Two-electron density-matrix bounds for triplet SbO⁻ at 2.8 Å, (8e, 6o)

The bond is stretched from 1.90 to 2.8 Å. H is the Coulomb Hamiltonian of 8 electrons in the 6 natural orbitals of a ³A₂ CASSCF/def2-SVP (core potential on Sb) solution, with 12 inner orbitals (7 a₁, 1 a₂, 2 b₁, 2 b₂) kept full. This finite model is defined by its integrals in double precision, and its lower bounds say nothing about the continuum.

Orbitals (C2v labels; main atomic weights):
1 (a₁): σ; O 2p 69%, Sb 5p 31%
2 (b₁), 3 (b₂): π; O 2p 53%, Sb 5p 47%
4 (b₁), 5 (b₂): π*; Sb 5p 53%, O 2p 47%
6 (a₁): σ*; Sb 5p 66%, O 2p 29%

The determinant Φ with occupations |222110⟩ and unpaired spins up lies at −313.8170 hartree. E is H's lowest triplet eigenvalue, in millihartree (mEh) from there, and −E will be called the correlation energy. How closely does each positivity condition bound E, and what does it forbid?

Energy bounds are rounded outwards (lower ones down, upper ones up). The gaps and percentages that follow come from the printed numbers, and are rounded down where marked ≥.

⟨H⟩ is linear in the one- and two-electron density matrices (the moments), so its minimum under conditions that every state obeys is a lower bound, here certified in interval arithmetic. The minimizing moments are called the optimum. With annihilators a, occupations n = a†a and their total N, ⟨B†B⟩ ≥ 0 for any linear combination B of monomials aa (D), a†a† (Q) or a†a (G). For aaa (T1) or a†aa (T2), the three-electron terms cancel in ⟨B†B + BB†⟩ ≥ 0. With S_z = S = 1, the sum rules are ⟨X(N↑ − 5)⟩ = ⟨X(N↓ − 3)⟩ = ⟨XS₊⟩ = 0 for X = 1 or a†a. They fix 10 ↑↑, 15 ↑↓ and 3 ↓↓ electron pairs, and 0, 3 and 3 hole pairs. The 276 distinct moments fill blocks of these sizes.
operators | A₁ | A₂ | B₁ | B₂
D, Q, ΔS_z = 0 | 12 | 8 | 8 | 8
D, Q, ΔS_z = ±1 | 3 | 4 | 4 | 4
G, ΔS_z = 0 | 24 | 16 | 16 | 16
G, ΔS_z = ±1 | 12 | 8 | 8 | 8
T1, ΔS_z = ±1/2 | 22 | 24 | 22 | 22
T1, ΔS_z = ±3/2 | 4 | 8 | 4 | 4
T2, ΔS_z = ±1/2 | 78 | 72 | 78 | 78
T2, ΔS_z = ±3/2 | 22 | 24 | 22 | 22

H couples Φ by V = 148 mEh to a function with occupations |211220⟩ that lies Δ = 90 above it, so those two alone reach about Δ/2 − √(V² + Δ²/4) = −110. Full CI (28 ³A₂ functions) gives a state Ψ with the leading weights |222110⟩ 0.681, |211220⟩ 0.172, |022112⟩ 0.042, |011222⟩ 0.036, |112211⟩ 0.030, |121121⟩ 0.030 and occupations 1.776, 1.757, 1.757, 1.241, 1.241, 0.228. Another triplet lies only about 13 mEh higher, so an optimum may resemble a mixture of states more than Ψ. Ψ proves E ≤ −178.39 and is numerically exact, so a lower bound's gap to that is its own slack. Among cheaper upper bounds, CISD (18 functions) gives −150 and CISDT (27 functions) gives −165.3, with excitations counted by orbital occupations.

In the ladder, Pauli caps each spin orbital at one electron. An eigenvalue is the least value of a condition's mean square over B with coefficients of norm 1, and the last column has those below −10⁻⁵ of the next two conditions, at each optimum.
conditions | E ≥ | gap | gap over −E | seconds | eigenvalues
D | −4205 | 4026.61 | 2257% | 0.03 | Q −3.0, G −8.8
D+Pauli | −4028 | 3849.61 | 2158% | 0.04 | Q −1.0, G −5.1
DQ | −686 | 507.61 | 285% | 0.05 | G −0.86, T1 −0.48
DG | −238.1 | 59.71 | 33% | 0.08 | Q −0.25, T1 −0.17
DQG | −191.62 | 13.23 | 7.4% | 0.08 | T1 −0.027, T2 −0.042
DQG+T1 | −188.96 | 10.57 | 5.9% | 0.1 | T2 −0.026
DQG+T2 | −183.15 | 4.76 | 2.7% | 0.6 | T1 −0.0018
DQG+T1+T2 | −183.12 | 4.73 | 2.7% | 0.7 | –

D alone lets orbital 1 [σ] hold 2.64 electrons, and Pauli closes 4.4% of the D gap.

The D+Pauli optimum violates Q, for example on orbitals 2 [π] and 4 [π*]. For B = a†₂↑a†₄↑, B†B = (1−n₂↑)(1−n₄↑) = 1 − n₂↑ − n₄↑ + n₂↑n₄↑ has the rounded mean 0.000 in Ψ, but −0.750 in that optimum. In all, Q closes 87% of the D+Pauli gap. Imposing this inequality alone gains next to nothing. All of Q on these 2 orbitals gives E ≥ −3957, or 2.1% of the gain from Q.

The DQ optimum violates G, for example on orbitals 1 [σ], 2, 3 [π], 4, 5 [π*] and 6 [σ*]. Take B₁ = a†₄↓a₂↓, B₂ = a†₆↓a₁↓ and B₃ = a†₃↓a₅↓.
rounded mean of | Ψ | DQ
B₁†B₁ = n₂↓(1−n₄↓) = n₂↓ − n₂↓n₄↓ | 0.749 | 0.601
B₂†B₂ = n₁↓(1−n₆↓) = n₁↓ − n₁↓n₆↓ | 0.869 | 0.600
B₃†B₃ = (1−n₃↓)n₅↓ = n₅↓ − n₃↓n₅↓ | 0.231 | 0.399
B₁†B₂ = a†₂↓a₄↓a†₆↓a₁↓ = −a†₂↓a†₆↓a₄↓a₁↓ | −0.050 | −0.005
B₁†B₃ = a†₂↓a₄↓a†₃↓a₅↓ = a†₂↓a†₃↓a₅↓a₄↓ | 0.382 | 0.490
B₂†B₃ = a†₁↓a₆↓a†₃↓a₅↓ = −a†₁↓a†₃↓a₆↓a₅↓ | −0.081 | −0.481
For B = B₁ − B₂ − 2B₃, the last column gives ⟨B†B⟩ = 0.601 + 0.600 + 4×0.399 + 2×0.005 − 4×0.490 − 4×0.481 = −1.077, against 0.790 in Ψ. In all, G closes 97% of the DQ gap. Imposing this 3×3 block alone gains next to nothing.

The DG optimum violates Q, for example on orbitals 2 [π] and 4 [π*]. For B = a†₂↓a†₄↑, B†B = (1−n₂↓)(1−n₄↑) = 1 − n₂↓ − n₄↑ + n₂↓n₄↑ has the rounded mean 0.000 in Ψ, but −0.085 in that optimum. In all, Q closes 78% of the DG gap. Imposing this inequality alone gives E ≥ −236.2, or 4.1% of the gain from Q. All of Q on these 2 orbitals gives E ≥ −224.1, or 30% of that gain.

The DQG optimum violates T1, for example on orbitals 1 [σ], 2, 3 [π], 5 [π*] and 6 [σ*]. Take B₁ = a₆↓a₃↓a₂↓ and B₂ = a₅↓a₂↓a₁↓ (braces are anticommutators).
rounded mean of | Ψ | DQG
{B₁†, B₁} = n₂↓n₃↓n₆↓ + (1−n₂↓)(1−n₃↓)(1−n₆↓) = 1 − n₂↓ − n₃↓ − n₆↓ + n₂↓n₃↓ + n₂↓n₆↓ + n₃↓n₆↓ | 0.216 | 0.231
{B₂†, B₂} = n₁↓n₂↓n₅↓ + (1−n₁↓)(1−n₂↓)(1−n₅↓) | 0.014 | 0.026
{B₁†, B₂} = −[n₂↓ + (1−n₂↓)]a†₃↓a†₆↓a₅↓a₁↓ = −a†₃↓a†₆↓a₅↓a₁↓ | 0.050 | 0.090
In the last column the cross term's size exceeds the Cauchy–Schwarz limit √(0.231×0.026) = 0.077. For B = B₁ − 2B₂, ⟨B†B + BB†⟩ = 0.231 + 4×0.026 − 4×0.090 = −0.025, against 0.072 in Ψ. In all, T1 closes 20% of the DQG gap. Imposing this 2×2 block alone gains next to nothing. All of T1 on these 5 orbitals gives E ≥ −190.69, or 35% of the gain from T1.

The DQG optimum violates T2, for example on orbitals 1 [σ], 2, 3 [π], 4, 5 [π*] and 6 [σ*]. Take B₁ = a†₄↓a₆↓a₃↓, B₂ = a†₄↓a₅↓a₁↓ and B₃ = a†₂↓a₃↓a₁↓.
rounded mean of | Ψ | DQG
{B₁†, B₁} = n₃↓(1−n₄↓)n₆↓ + (1−n₃↓)n₄↓(1−n₆↓) = n₄↓ − n₃↓n₄↓ + n₃↓n₆↓ − n₄↓n₆↓ | 0.225 | 0.238
{B₂†, B₂} = n₁↓(1−n₄↓)n₅↓ + (1−n₁↓)n₄↓(1−n₅↓) | 0.024 | 0.034
{B₃†, B₃} = n₁↓(1−n₂↓)n₃↓ + (1−n₁↓)n₂↓(1−n₃↓) | 0.023 | 0.033
{B₁†, B₂} = [(1−n₄↓) + n₄↓]a†₃↓a†₆↓a₅↓a₁↓ = a†₃↓a†₆↓a₅↓a₁↓ | −0.050 | −0.090
{B₁†, B₃} = −[n₃↓ + (1−n₃↓)]a†₂↓a†₆↓a₄↓a₁↓ = −a†₂↓a†₆↓a₄↓a₁↓ | −0.050 | −0.090
{B₂†, B₃} = [n₁↓ + (1−n₁↓)]a†₂↓a†₅↓a₄↓a₃↓ = a†₂↓a†₅↓a₄↓a₃↓ | 0.014 | 0.023
For B = 2B₁ + 3B₂ + 3B₃, the last column gives ⟨B†B + BB†⟩ = 4×0.238 + 9×0.034 + 9×0.033 − 12×0.090 − 12×0.090 + 18×0.023 = −0.191, against 0.375 in Ψ. In all, T2 closes 64% of the DQG gap. Imposing this 3×3 block alone gains next to nothing.

T2 closes 55% of the DQG+T1 gap. Its eigenvalue −0.026 at that optimum belongs to B = 0.47 n₆↓a₁↓ + 0.31 a†₂↓a₄↓a₁↓ − 0.31 a†₃↓a₅↓a₁↓ − 0.30 n₁↑a₁↓ + 0.30 a†₁↑a₆↓a₆↑ + …

The optima's moments, here and above, are uncertified. In this selection, n with no arrow counts both spins, and S is an orbital's spin.
rounded mean of | Ψ | DQG+T1+T2 | DQG+T1 | DQG | DQ
n₁ | 1.776 | 1.733 | 1.744 | 1.742 | 1.327
n₂, n₃ | 1.757 | 1.778 | 1.774 | 1.771 | 1.524
n₄, n₅ | 1.241 | 1.214 | 1.216 | 1.216 | 1.310
n₆ | 0.228 | 0.285 | 0.276 | 0.284 | 1.007
a†₆↑a†₆↓a₁↓a₁↑ | −0.248 | −0.244 | −0.257 | −0.263 | −0.264
a†₆↑a†₆↓a₂↓a₂↑ | −0.025 | −0.026 | −0.031 | −0.040 | 0.087
a†₂↑a†₂↓a₁↓a₁↑ | 0.006 | 0.005 | 0.010 | 0.013 | −0.063
S₄·S₅ | 0.182 | 0.183 | 0.181 | 0.183 | 0.177
S₂·S₃ | 0.053 | 0.043 | 0.042 | 0.046 | 0.124

So −183.12 ≤ E ≤ −178.39. CISD provably holds at least 150/191.62 ≥ 78.2% of the correlation energy by DQG, and 150/183.12 ≥ 81.9% by DQG+T1+T2.